A ground-state bootstrap for the XZ chain with off-diagonal exchange in a field

Each site n ∈ ℤ has a spin ½, with Pauli matrices Xₙ, Yₙ, Zₙ, and

H = Σₙ [−XₙXₙ₊₁ + 0.5 (XₙZₙ₊₁ + ZₙXₙ₊₁) + ZₙZₙ₊₁ − Zₙ].

Without a trial state, bound ⟨XₙZₙ₊₁⟩ and the energy per site, e, in every translation-invariant ground state.

Bounds are rounded outwards (lower ones down, upper ones up). Widths and percentages come from the printed bounds.

A ground state is stationary and no local operator A can lower its energy, so ⟨[H, A]⟩ = 0 and ⟨A†[H, A]⟩ ≥ 0. Here

[H, Xₙ] = 2i(−Yₙ + 0.5Xₙ₋₁Yₙ + Zₙ₋₁Yₙ + 0.5YₙXₙ₊₁ + YₙZₙ₊₁),
[H, Yₙ] = 2i(Xₙ − 0.5Xₙ₋₁Xₙ − Xₙ₋₁Zₙ − Zₙ₋₁Xₙ + 0.5Zₙ₋₁Zₙ − 0.5XₙXₙ₊₁ − XₙZₙ₊₁ − ZₙXₙ₊₁ + 0.5ZₙZₙ₊₁),
[H, Zₙ] = 2i(Xₙ₋₁Yₙ − 0.5Zₙ₋₁Yₙ + YₙXₙ₊₁ − 0.5YₙZₙ₊₁).

A semidefinite program over locally translation-invariant density matrices on three spins gives only ⟨XₙZₙ₊₁⟩ ≥ −0.708. Each line adds one equation, or the real part of one inequality, rescaled and with its strings translated to the origin. It was picked for its gain and brevity, from up to 12 violated ones tried at that step. Its value at the previous optimum and the program's new bound follow.
- A = Y₁ + Y₂ + 2iZ₁X₂: ⟨10Z₁ + 14X₁X₂ − 3X₁Z₂ − 8Y₁Y₂ − 7Z₁X₂ − 14Z₁Z₂ − 4X₁X₃ − 4Z₁Z₃⟩ ≥ 8 (was 2.12), and now ⟨XₙZₙ₊₁⟩ ≥ −0.673.
- A = Y₁X₂ − iZ₁X₂: ⟨8X₁ + 4Z₁ + 8X₁X₂ + 3X₁Z₂ − 5Z₁X₂ − 8Z₁Z₂ − 2X₁Z₂X₃ − 4X₁Z₂Z₃⟩ ≥ 0 (was −3.88), and now ⟨XₙZₙ₊₁⟩ ≥ −0.664.
- A = Y₁: ⟨X₁ − X₁X₂ − 2X₁Z₂ − 2Z₁X₂ + Z₁Z₂⟩ = 0 (was 1.14), and now ⟨XₙZₙ₊₁⟩ ≥ −0.600.
- A = Z₁X₂ + iZ₁Y₂ + Z₁Z₂: ⟨4X₁ + 8Z₁ + 12X₁X₂ + X₁Z₂ − 7Z₁X₂ − 6Z₁Z₂ + 4X₁X₂X₃ − 4X₁X₂Z₃ − 2Z₁X₂X₃ + 2Z₁X₂Z₃⟩ ≥ 4 (was −0.30), and now ⟨XₙZₙ₊₁⟩ ≥ −0.530.

Starting afresh from ⟨XₙZₙ₊₁⟩ ≤ 0.708:
- A = 2Z₂ − 2iX₁Y₂ − iY₁Z₂: ⟨4X₁ − 18Z₁ − 36X₁X₂ + 27X₁Z₂ − 4Y₁Y₂ + 9Z₁X₂ + 16Z₁Z₂ + 12X₁X₃ − 8X₁Z₃ − 4Z₁Z₃⟩ ≤ −16 (was 19.09), and now ⟨XₙZₙ₊₁⟩ ≤ 0.420.
- A = Y₁: ⟨X₁ − X₁X₂ − 2X₁Z₂ − 2Z₁X₂ + Z₁Z₂⟩ = 0 (was −1.13), and now ⟨XₙZₙ₊₁⟩ ≤ 0.369.
- A = 2X₁ − iX₁Y₂ − iY₁Z₂: ⟨11Z₁ + 2X₁X₂ − 9X₁Z₂ + Y₁Y₂ − 3Z₁X₂ − 12Z₁Z₂ + X₁X₃ − 2X₁Z₃ − 3Z₁Z₃⟩ ≥ 4 (was −0.37), and now ⟨XₙZₙ₊₁⟩ ≤ 0.299.
- A = 2X₁Z₂ − Y₁Y₂ + 2Z₁Z₂: ⟨8X₁ − 6Z₁ − 18X₁X₂ + 9X₁Z₂ − 3Z₁X₂ + 6Z₁Z₂ − 10X₁X₃ + 2X₁Z₃ + 2Z₁X₃ − 2Z₁Z₃⟩ ≤ 0 (was 5.03), and now ⟨XₙZₙ₊₁⟩ ≤ 0.278.

Starting afresh from e ≤ 2.282:
- A = X₁X₂ + iY₁X₂: ⟨4X₁ + 12Z₁ + 4X₁X₂ − 3X₁Z₂ − 5Z₁X₂ − 12Z₁Z₂ + 2Z₁Z₂X₃ + 4Z₁Z₂Z₃⟩ ≥ 4 (was −28.75), and now e ≤ 0.415.
- A = X₂ + 2Z₂ − iX₁Y₂: ⟨3Z₁ + 12X₁X₂ − 4X₁Z₂ − 3Z₁X₂ − 2Z₁Z₂ − 5X₁X₃⟩ ≥ 5 (was −11.95), and now e ≤ 0.013.
- A = 2X₁ − 2iY₁Z₂ − iZ₁Y₂: ⟨34Z₁ + 12X₁X₂ − 13X₁Z₂ + 8Y₁Y₂ − 11Z₁X₂ − 36Z₁Z₂ + 16X₁X₃ − 12X₁Z₃ − 4Z₁X₃ − 16Z₁Z₃⟩ ≥ 16 (was −20.99), and now e ≤ −0.315.

The state may be averaged over complex conjugation and over the Pauli strings that commute with H, which settles many equations. With the remaining ones that fit the window (for single strings A within it), and the inequalities of all A on k adjacent spins, the bounds are as follows. Widths are those of e, relative to the estimate |e| ≈ 1.65072 from the trial state below.

spins | k | equations | ⟨XₙZₙ₊₁⟩ | e | width / |e| | time
3 | 2 | 5 | −0.447 to 0.006 | −1.718 to −0.872 | 51% | 0.09 s
4 | 3 | 22 | −0.427 to −0.140 | −1.686 to −1.240 | 27% | 0.7 s
5 | 3 | 92 | −0.422 to −0.210 | −1.65321 to −1.371 | 17% | 2 s
6 | 3 | 376 | −0.422 to −0.311 | −1.65321 to −1.507 | 8.9% | 31 s

A matrix-product state of bond dimension 16 has ⟨XₙZₙ₊₁⟩ = −0.4193 and proves e ≤ −1.65072. On five spins:

conditions | ⟨XₙZₙ₊₁⟩
equations only | −0.501 to 0.558
equations, k = 1 | −0.467 to 0.416
equations, k = 2 | −0.426 to −0.061
equations, k = 3 | −0.422 to −0.210
e ≤ −1.65072 only | −0.454 to −0.384
equations, k = 3, e ≤ −1.65072 | −0.422 to −0.407

The interval from commutators, of width 0.212, is 3.0 times wider than the one from the trial energy, of width 0.070. On five spins positivity alone gives e ≥ −1.65387, and commutators raise that to −1.65321, closing about 21% of its gap to −1.65072. Without a trial state, the best bounds are −0.422 ≤ ⟨XₙZₙ₊₁⟩ ≤ −0.311 and −1.65321 ≤ e ≤ −1.507. They come from the first table's row for six spins. The programs' certificates are not printed.